Spectral gap of a quantum graph with eleven vertices and 19 wires

The wires are DE, EI, GH, HJ of length 1; BG, FI, GJ of length 2; AC, AK, BD, CK, EG, IK, JK of length 3; AB, CH, DF, DH, FJ of length 4. The Hamiltonian is −d²/dx², with ψ continuous and outgoing slopes that add up to zero at each vertex, so λ₁ = 0. Bound the gap λ₂. How far does it fall when a wire is cut at its midpoint?

Bounds are rounded outwards (lower ones down, upper ones up). Percentages and ratios come from the printed bounds.

No single cut disconnects the graph, so rearrangement compares it with a ring of the same length 51: λ₂ ≥ 4π²/2601 ≥ 0.0151.

From above, take ψ linear on each wire, with A = 11, B = −1, C = 11, D = −7, E = −6, F = −9, G = −3, H = −2, I = −5, J = −2, K = 6.

wire | ℓ | ∫ψ′² | ∫ψ | ∫ψ²
AB | 4 | 36 | 20 | 148
AC | 3 | 0 | 33 | 363
AK | 3 | 25/3 | 51/2 | 223
BD | 3 | 12 | −12 | 57
BG | 2 | 2 | −4 | 26/3
CH | 4 | 169/4 | 18 | 412/3
CK | 3 | 25/3 | 51/2 | 223
DE | 1 | 1 | −13/2 | 127/3
DF | 4 | 1 | −32 | 772/3
DH | 4 | 25/4 | −18 | 268/3
EG | 3 | 3 | −27/2 | 63
EI | 1 | 1 | −11/2 | 91/3
FI | 2 | 8 | −14 | 302/3
FJ | 4 | 49/4 | −22 | 412/3
GH | 1 | 1 | −5/2 | 19/3
GJ | 2 | 1/2 | −5 | 38/3
HJ | 1 | 0 | −2 | 4
IK | 3 | 121/3 | 3/2 | 31
JK | 3 | 64/3 | 6 | 28
all | 51 | 2455/12 | −15/2 | 5887/3

With its mean removed, λ₂ ≤ (2455/12)/(5887/3 − (−15/2)²/51) = 41735/400091 ≤ 0.1044.

On all such functions, ∫ψ′² − 0.102∫ψ² has the diagonal (0.5767, 0.7773, 0.5767, 1.425, 2.163, 0.66, 2.061, 2.16, 1.629, 1.743, 0.9253) and the off-diagonals −1.017 for ℓ = 1, −0.534 for ℓ = 2, −0.3843 for ℓ = 3 and −0.318 for ℓ = 4. Of its pivots 0.577, 0.602, 0.246, 1.11, 1.23, 0.499, 0.552, −5.38, 1.37, 1.98, 0.091, one is negative, so these functions' gap exceeds 0.102. The rest of a general ψ vanishes at the vertices, adds its energy without a cross term, and costs at least π²/16. By Cauchy–Schwarz, 1/λ₂ ≤ 1/0.102 + 16/π², so λ₂ ≥ 0.08752. Dividing the wires into equal elements, the same two arguments give:

length | nodes | lower | upper | width/upper | time
1 | 43 | 0.09516 | 0.09610 | 0.98% | 3 ms
1/2 | 94 | 0.09528 | 0.09553 | 0.26% | 9 ms
1/4 | 196 | 0.095320 | 0.095378 | 0.061% | 30 ms
1/8 | 400 | 0.095327 | 0.095343 | 0.017% | 0.1 s

On a wire of length ℓ, a solution of energy k² is fixed by its end values, which allows an exact count. The number of levels below k² is Σ⌊kℓ/π⌋ plus the number of negative Gaussian pivots of the vertex matrix with diagonal Σ cot kℓ and off-diagonals −1/sin kℓ.

Here every kℓ is below π, so only the pivots count.

k | pivots, A to K | count
0.30875 | 1.85, 1.90, 0.739, 3.46, 3.90, 1.52, 1.06, −41.5, 3.80, 6.27, 0.00080 | 1
0.30876 | 1.85, 1.90, 0.738, 3.46, 3.89, 1.52, 1.06, −41.6, 3.79, 6.27, −0.00043 | 2

The count alone gives 0.0953265 ≤ λ₂ ≤ 0.0953328, and its lower bound is 6.3 times the first one. The elements' best lower bound is sharper, so in all 0.095327 ≤ λ₂ ≤ 0.0953328.

A cut only removes a constraint, so it cannot raise λ₂. The same count is repeated for each wire.

cut | trial ψ at its vertices | new λ₂ ≥ | new λ₂ ≤ | change of midpoint
CH | 11, −2 | 0.062461 | 0.062462 | −34%
AB | 11, −1 | 0.060120 | 0.060121 | −37%
IK | −5, 6 | 0.060836 | 0.060837 | −36%
JK | −2, 6 | 0.073037 | 0.073038 | −23%
FJ | −9, −2 | 0.078446 | 0.078447 | −18%
BD | −1, −7 | 0.077539 | 0.077540 | −19%
AK | 11, 6 | 0.080738 | 0.080740 | −15%
CK | 11, 6 | 0.084056 | 0.084057 | −12%
DH | −7, −2 | 0.087057 | 0.087058 | −8.7%
FI | −9, −5 | 0.083771 | 0.083772 | −12%
EG | −6, −3 | 0.090039 | 0.090040 | −5.5%
BG | −1, −3 | 0.087962 | 0.087964 | −7.7%
DF | −7, −9 | 0.093687 | 0.093688 | −1.7%
DE | −7, −6 | 0.093405 | 0.093406 | −2.0%
EI | −6, −5 | 0.090785 | 0.090786 | −4.8%
GH | −3, −2 | 0.093640 | 0.093641 | −1.8%
GJ | −3, −2 | 0.095163 | 0.095164 | −0.17%
AC | 11, 11 | 0.095098 | 0.095099 | −0.24%
HJ | −2, −2 | 0.094989 | 0.094990 | −0.36%

Among these, the largest fall is 37%, for AB.